Spin conditions in density-matrix bounds: XeC⁺ at 3.7 Å, (9e, 7o)

The bond is stretched from 2.19 to 3.7 Å. H is the Coulomb Hamiltonian of 9 electrons in the 7 natural orbitals of a ²B₂ CASSCF/def2-SVP (core potential on Xe) solution, with 11 inner orbitals (6 a₁, 1 a₂, 2 b₁, 2 b₂) kept full. This finite model is defined by its integrals in double precision, and its lower bounds say nothing about the continuum.

Orbitals (C2v labels):
1 (b₂), 2 (b₁): Xe 5pπ
3 (a₁): Xe 5pσ
4 (a₁): C 2sσ
5 (b₂), 6 (b₁): C 2pπ
7 (a₁): C 2pσ

The determinant Φ with occupations |2222100⟩ and unpaired spins up lies at −365.5473 hartree. E is H's lowest doublet eigenvalue, in millihartree (mEh) from there, and −E will be called the correlation energy. How much does each way of imposing the spin tighten the lower bound, and can the bounds order the doublet and the quartet of this H?

Energy bounds are rounded outwards (lower ones down, upper ones up). The gaps and percentages that follow come from the printed numbers, and are rounded up where marked ≤.

⟨H⟩ is linear in the one- and two-electron density matrices (the moments), so its minimum under conditions that every state obeys is a lower bound, here certified in interval arithmetic. The minimizing moments are called the optimum. With annihilators a, occupations n = a†a and their total N, ⟨B†B⟩ ≥ 0 for any linear combination B of monomials aa (D), a†a† (Q) or a†a (G). For aaa (T1) or a†aa (T2), the three-electron terms cancel in ⟨B†B + BB†⟩ ≥ 0. T2′ is ⟨B†B + CC†⟩ ≥ 0, where C is of type a†aa and B adds single annihilators to it.

Full CI (124 ²B₂ functions) gives a state Ψ with the leading weights |2222100⟩ 0.950, |2220120⟩ 0.025, |2220102⟩ 0.024, |2212101⟩ 0.00058 and occupations 2.000, 2.000, 1.999, 1.902, 1.000, 0.050, 0.048. Ψ proves E ≤ −42.370 and is numerically exact, so a lower bound's gap to that is its own slack. The lowest quartet (⁴A₂, led by |2221110⟩ 0.577, |2212110⟩ 0.405) is at most 109.204 and the lowest sextet (⁶A₂, led by |2211111⟩ 0.9996, |2111121⟩ 0.0003) is at most 240.6.

With only ⟨X(N − 9)⟩ = 0, for X = 1 or a†a, every spin is admitted. ⟨X(S_z − 1/2)⟩ = 0 admits every S ≥ 1/2. ⟨S²⟩ = 3/4 can also be put on spin-averaged moments. One can also fix ⟨S²⟩ together with any S_z of the doublet. In the top component, S_z = 1/2, which is Ψ's and has 5 ↑ and 4 ↓ electrons, ⟨S₋S₊⟩ = 3/4 − 1/2×3/2 = 0, so ⟨XS₊⟩ = 0 as well.

Lower bounds on E, with gaps over the correlation energy (– was not run):
imposed | moments | DQG | DQG+T1 | DQG+T1+T2′ | seconds | ⟨S²⟩ at DQG
no spin | 209 | −56.32 (33%) | −53.63 (27%) | −44.78 (5.7%) | 0.07/0.2/0.7 | 0.99
S², averaged | 209 | −49.36 (16%) | −46.82 (11%) | −42.384 (0.033%) | 0.07/0.2/0.9 | 0.75
S_z = 1/2 alone | 503 | −43.892 (3.6%) | −43.112 (1.8%) | – | 0.3/0.4 | 0.84
S², S_z = 1/2, S₊ | 503 | −43.457 (2.6%) | −42.388 (0.042%) | −42.371 (≤ 0.0024%) | 0.2/0.6/4.3 | 0.75

The top component closes 84% of the averaged DQG gap.

With S_z = 1/2 alone, the DQG optimum breaks ⟨XS₊⟩ = 0 for X = a†₅↓a₅↑.
term of XS₊ | Ψ | that optimum
a†₁↑a†₅↓a₅↑a₁↓ | 0.000 | 0.000
a†₂↑a†₅↓a₅↑a₂↓ | 0.000 | 0.000
a†₃↑a†₅↓a₅↑a₃↓ | 0.000 | 0.000
a†₄↑a†₅↓a₅↑a₄↓ | 0.000 | 0.005
n₅↓ − n₅↑n₅↓ | 0.001 | 0.010
a†₅↓a†₆↑a₆↓a₅↑ | 0.000 | 0.007
a†₅↓a†₇↑a₇↓a₅↑ | 0.000 | 0.006
sum | 0.001 (0 before rounding) | 0.028

Even in the top component, the DQG optimum violates T1, for example on orbitals 4 [C 2sσ], 6 [C 2pπ] and 7 [C 2pσ]. For B = a₇↓a₆↑a₄↑ (braces are anticommutators), {B†, B} = n₄↑n₆↑n₇↓ + (1−n₄↑)(1−n₆↑)(1−n₇↓) = 1 − n₄↑ − n₆↑ − n₇↓ + n₄↑n₆↑ + n₄↑n₇↓ + n₆↑n₇↓ has the rounded mean 0.0000 in Ψ, but −0.0018 in that optimum. Alone, this inequality gives E ≥ −43.407, closing 4.6% of the gap.

There too, the DQG optimum violates T2, for example on orbitals 5 [C 2pπ] and 7 [C 2pσ]. For B = a†₇↓a₇↑a₅↑, {B†, B} = n₅↑n₇↑(1−n₇↓) + (1−n₅↑)(1−n₇↑)n₇↓ = n₇↓ + n₅↑n₇↑ − n₅↑n₇↓ − n₇↑n₇↓ has the mean 0.0001 in Ψ, but −0.0016 in that optimum. Alone, this inequality gives E ≥ −43.423, closing 3.1% of the gap.

With averaged moments, the DQG optimum violates T1, for example on orbitals 4 [C 2sσ] and 5, 6 [C 2pπ]. Take B₁ = a₆↑a₅↑a₄↓ and B₂ = a₆↑a₅↓a₄↑.
rounded mean of | averaged Ψ | DQG
{B₁†, B₁} = n₄↓n₅↑n₆↑ + (1−n₄↓)(1−n₅↑)(1−n₆↑) = 1 − n₄↓ − n₅↑ − n₆↑ + n₄↓n₅↑ + n₄↓n₆↑ + n₅↑n₆↑ | 0.012 | −0.007
{B₂†, B₂} = n₄↑n₅↓n₆↑ + (1−n₄↑)(1−n₅↓)(1−n₆↑) | 0.012 | −0.008
{B₁†, B₂} = [n₆↑ + (1−n₆↑)]a†₄↓a†₅↑a₅↓a₄↑ = a†₄↓a†₅↑a₅↓a₄↑ | 0.000 | 0.021
The last column's −0.008 for B₂ is already impossible, and the cross term makes it worse. For B = B₁ − B₂, ⟨B†B + BB†⟩ = −0.007 − 0.008 − 2×0.021 = −0.057, against 0.024 in the averaged Ψ.

The quartet is bounded with averaged moments and ⟨S²⟩ = 15/4. With the top component's bounds and the two trial energies, that encloses its height above the doublet.
conditions | quartet ≥ | at least | at most
DQG | 33.7 | 33.7 − (−42.370) = 76.070 | 109.204 − (−43.457) = 152.661
DQG+T1 | 48.9 | 48.9 − (−42.370) = 91.270 | 109.204 − (−42.388) = 151.592
DQG+T1+T2′ | 53.9 | 53.9 − (−42.370) = 96.270 | 109.204 − (−42.371) = 151.575
DQG proves that the doublet is the lower of the two in these orbitals, and the last rung pins the splitting to a width of 55.305, or 36% of the trial energies' difference.